Three bosons in a double well, in one dimension

Three bosons (ħ = m = 1) move in the continuum on the whole line, in the potential v(x) = −6 exp(−(x + 1.25)²) − 6 exp(−(x − 1.25)²). They have the Gaussian repulsion w(r) = exp(−r²). E is the lowest level, and E′ the second level.

Bounds, including those on v, orbital energies and Onsager's cost, are rounded outwards (lower ones down, upper ones up). Tabulated gaps and the percentage recovered come from the printed numbers.

Cutting the line at ±5 with Neumann conditions can only lower E, and v ≥ −0.001 outside. With one, two or three particles out there, their repulsion dropped and the rest bounded as below, the energy is at least −9.033 − 0.001 = −9.034, −4.586 − 2 × 0.001 = −4.588 or −3 × 0.001 = −0.003. So a lower bound for |x| < 5 holds on the whole line, up to −9.034.

Inside the cuts, orbitals 1 to 5 have energies of at least −4.586, −4.454, −2.342, −1.567, −0.361. Dropping w gives E ≥ −3 × 4.586 = −13.758.

Onsager: w is positive definite, so the three particles with countercharges 1.2 and 1.2 at −1.25 and 1.25 have energy ≥ 0, self-terms included. In place of their repulsion, v gains 1.2w(|x + 1.25|) + 1.2w(|x − 1.25|), at a cost of ½(3 + 1.2² + 1.2²)w(0) + 1.44w(2.5) ≤ 2.943. The new levels inside the cuts give E ≥ −3 × 3.582 − 2.943 = −13.689, recovering 8% of w's effect (about 0.845).

A preliminary trial state gives E ≤ −12.91. Bazley's inequality w ≥ P[P(w + c)⁻¹P]⁻¹P − c holds for any projection P and shift c > 0. If P keeps the orbital products with energy under the cutoff −12.91 + 3c, all others stay at or above −12.91, and a finite matrix gives the bound. Projected singly, the pairs in the orbitals (1,1,1), even or odd under exchange, would trade means for harmonic means:
pair | number | ⟨w⟩ | 1/⟨1/(w + 0.3)⟩ − 0.3
(1,1) even | 3 | 0.386 | 0.184
First order is about −13.758 + 3 × 0.386 ≈ −12.600. The cutoff −12.01 keeps four states and gives −12.997. The best trial state's main configurations in the first eight orbitals have these uncertified weights.
orbitals | energy | in that matrix's lowest state | in the best trial state
(1,1,1) | −3 × 4.586 = −13.758 | 0.8089 | 0.8048
(1,2,2) | −4.586 − 2 × 4.454 = −13.494 | 0.1911 | 0.1904
(1,1,3) | −2 × 4.586 − 2.342 = −11.514 | left out | 0.0015
(1,3,3) | −4.586 − 2 × 2.342 = −9.270 | left out | 0.0010
(2,2,5) | −2 × 4.454 − 0.361 = −9.269 | left out | 0.0007
(2,2,3) | −2 × 4.454 − 2.342 = −11.250 | left out | 0.0005
(1,1,5) | −2 × 4.586 − 0.361 = −9.533 | left out | 0.0004
all others | – | under 0.0005 | 0.0007

Rayleigh–Ritz with walls at ±5 gives upper bounds, and gaps are relative to w's effect, 0.845.
c | cutoff | Neumann states | lower | upper | gap | time
0.3 | −12.01 | 4 | −13.00 | −12.89 | 13% | 20 ms
1 | −9.91 | 10 | −12.941 | −12.899 | 5.0% | 20 ms
2 | −6.91 | 35 | −12.9166 | −12.9118 | 0.57% | 30 ms
3 | −3.91 | 87 | −12.9136 | −12.9125 | 0.13% | 30 ms
5 | 2.09 | 293 | −12.912896 | −12.912822 | 0.0088% | 50 ms
10 | 17.09 | 1145 | −12.9128438 | −12.9128419 | 0.00022% | 0.53 s
With fewer states, Neumann cuts at ±2 give −13.934 inside and −13.165 outside, and walls there give −11.853. Neumann cuts at ±3 give −12.924 inside and −9.320 outside, and walls there give −12.903. Altogether −12.9128438 ≤ E ≤ −12.9128419. Even without w, the enclosures of the orbital energies would leave a gap of 1.2×10⁻⁶.

The same method encloses the other states.
state | bound without w (inside the cuts) | main orbitals and weight | lower | upper | minus E
second level | −13.626 | (2,2,2), 66% | −12.6308998 | −12.6308976 | [0.2819421, 0.2819462]
third level | −13.494 | (1,2,2), 77% | −11.4030004 | −11.4029970 | [1.5098415, 1.5098468]

Other repulsions give:
w | E | E′ − E
0.1 exp(−r²) | [−13.65110, −13.65109] | [0.19658, 0.19660]
0.25 exp(−r²) | [−13.51557, −13.51556] | [0.24390, 0.24392]
0.5 exp(−r²) | [−13.30777, −13.30776] | [0.26520, 0.26522]
1.5 exp(−r²) | [−12.53167, −12.53165] | [0.29704, 0.29708]